Proving the ground-state spin of a seven-site cluster with 14 bonds as a hopping varies

The seven sites have one orbital each, and the 14 bonds are 1–2–3–4–5–6, 1–3, 1–4, 1–5, 1–6, 2–4, 2–5, 3–5, 3–7 and 4–7. The Hamiltonian is H = −t Σ hᵢⱼ + U Σ nᵢ↑nᵢ↓ + V Σ (nᵢ − 1)(nⱼ − 1), where hᵢⱼ = Σσ (c†ᵢσ cⱼσ + h.c.) hops along a bond. Here t = −1, U = 4 and V = 2 on the bonds, so energies are in units of |t|.

Let H(λ) be this Hamiltonian with the hopping on 1–6 multiplied by λ. E(S) is the finite model's lowest energy with five electrons and total spin S. Which spin is lowest at each point of 0.4 ≤ λ ≤ 2?

Lower bounds are rounded down, intervals where the spin is proved are rounded inwards, and those that contain a crossing outwards. Percentages come from the printed intervals.

Values on a grid prove nothing in between, but each E is a minimum of functions linear in λ, and so is concave. It therefore lies above the chord through any two lower bounds, between their points, and below the straight line ⟨H(λ)⟩ of any one trial state, whose slope is that state's hopping energy on the scaled bonds per unit λ. The lower bounds below come from verified Cholesky factorizations (the numbers of multiplets are 490 for S = 1/2 and 224 for S = 3/2; 0.7 s in all), and the lines from the lowest state at each point, rounded upwards.

λ | E(1/2) ≥ | line above E(1/2) | E(3/2) ≥ | line above E(3/2) | other spins ≥
0.4 | −6.0510 | −6.1467 + 0.2396λ | −5.9550 | −5.8721 − 0.2067λ | −4.3732
0.6 | −6.0337 | −5.9709 − 0.1044λ | −6.0154 | −5.777 − 0.397λ | −4.4533
0.67 | −6.0467 | −5.8681 − 0.2664λ | −6.0455 | −5.7354 − 0.4626λ | −4.4836
0.7 | −6.0557 | −5.8238 − 0.3311λ | −6.0598 | −5.7163 − 0.4904λ | −4.4970
0.8 | −6.0980 | −5.6937 − 0.5052λ | −6.1134 | −5.648 − 0.5816λ | −4.5430
1 | −6.2242 | −5.4788 − 0.7452λ | −6.2473 | −5.4923 − 0.7548λ | −4.6418
1.2 | −6.3952 | −5.2359 − 0.966λ | −6.4143 | −5.318 − 0.9135λ | −4.7493
1.4 | −6.6101 | −4.9618 − 1.1773λ | −6.6116 | −5.1325 − 1.0564λ | −4.8650
1.5 | −6.7324 | −4.8348 − 1.2649λ | −6.7206 | −5.0379 − 1.1217λ | −4.9258
2 | −7.4401 | −4.3826 − 1.5287λ | −7.3517 | −4.5802 − 1.3856λ | −5.2563

The lines above E(1/2) from λ = 1.5 and 2 meet at λ ≈ 1.71418, at a height of −7.0031. The nearest rival chord, under E(3/2), is at −6.9909 there and clears both ends too, so S = 1/2 on that whole interval. Between λ = 0.67 and 0.7, the chord under E(3/2) minus the line −5.8681 − 0.2664λ above E(1/2) goes from 0.001088 to −0.00522, which gives S = 1/2 from 0.67 up to 0.675. Between λ = 1.4 and 1.5, the chord under E(1/2) minus the line −5.1325 − 1.0564λ above E(3/2) goes from 0.00136 to −0.0153, which gives S = 3/2 from 1.4 up to 1.408. The points were chosen one at a time, each near the middle of a long stretch that was still open. Using every interval's chords and the lines from its two ends, they decide this much:

point added | proved | share of the range left open
0.4 and 2 | S = 1/2 on (0.4, 0.48) and (1.87, 2) | 87%
1 | S = 1/2 on (0.4, 0.53) and (1.8, 2); S = 3/2 on (0.96, 1.04) | 74%
1.5 | S = 1/2 on (0.4, 0.53) and (1.47, 2); S = 3/2 on (0.96, 1.08) | 51%
0.8 | S = 1/2 on (0.4, 0.55) and (1.47, 2); S = 3/2 on (0.77, 1.08) | 38%
1.2 | S = 1/2 on (0.4, 0.55) and (1.46, 2); S = 3/2 on (0.77, 1.29) | 24%
0.7 | S = 1/2 on (0.4, 0.56) and (1.46, 2); S = 3/2 on (0.7, 1.29) | 19%
1.4 | S = 1/2 on (0.4, 0.56) and (1.42, 2); S = 3/2 on (0.7, 1.4) | 10%
0.6 | S = 1/2 on (0.4, 0.662) and (1.419, 2); S = 3/2 on (0.686, 1.408) | 2.2%
0.67 | S = 1/2 on (0.4, 0.675) and (1.419, 2); S = 3/2 on (0.679, 1.408) | 0.94%

The doublet and the quartet cross somewhere in 0.675 ≤ λ ≤ 0.679. At λ = 0.67 their lines' slopes are −0.2664 and −0.4626, so raising λ favours the quartet. The quartet and the doublet cross somewhere in 1.408 ≤ λ ≤ 1.419. At λ = 1.4 their lines' slopes are −1.0564 and −1.1773, so raising λ favours the doublet.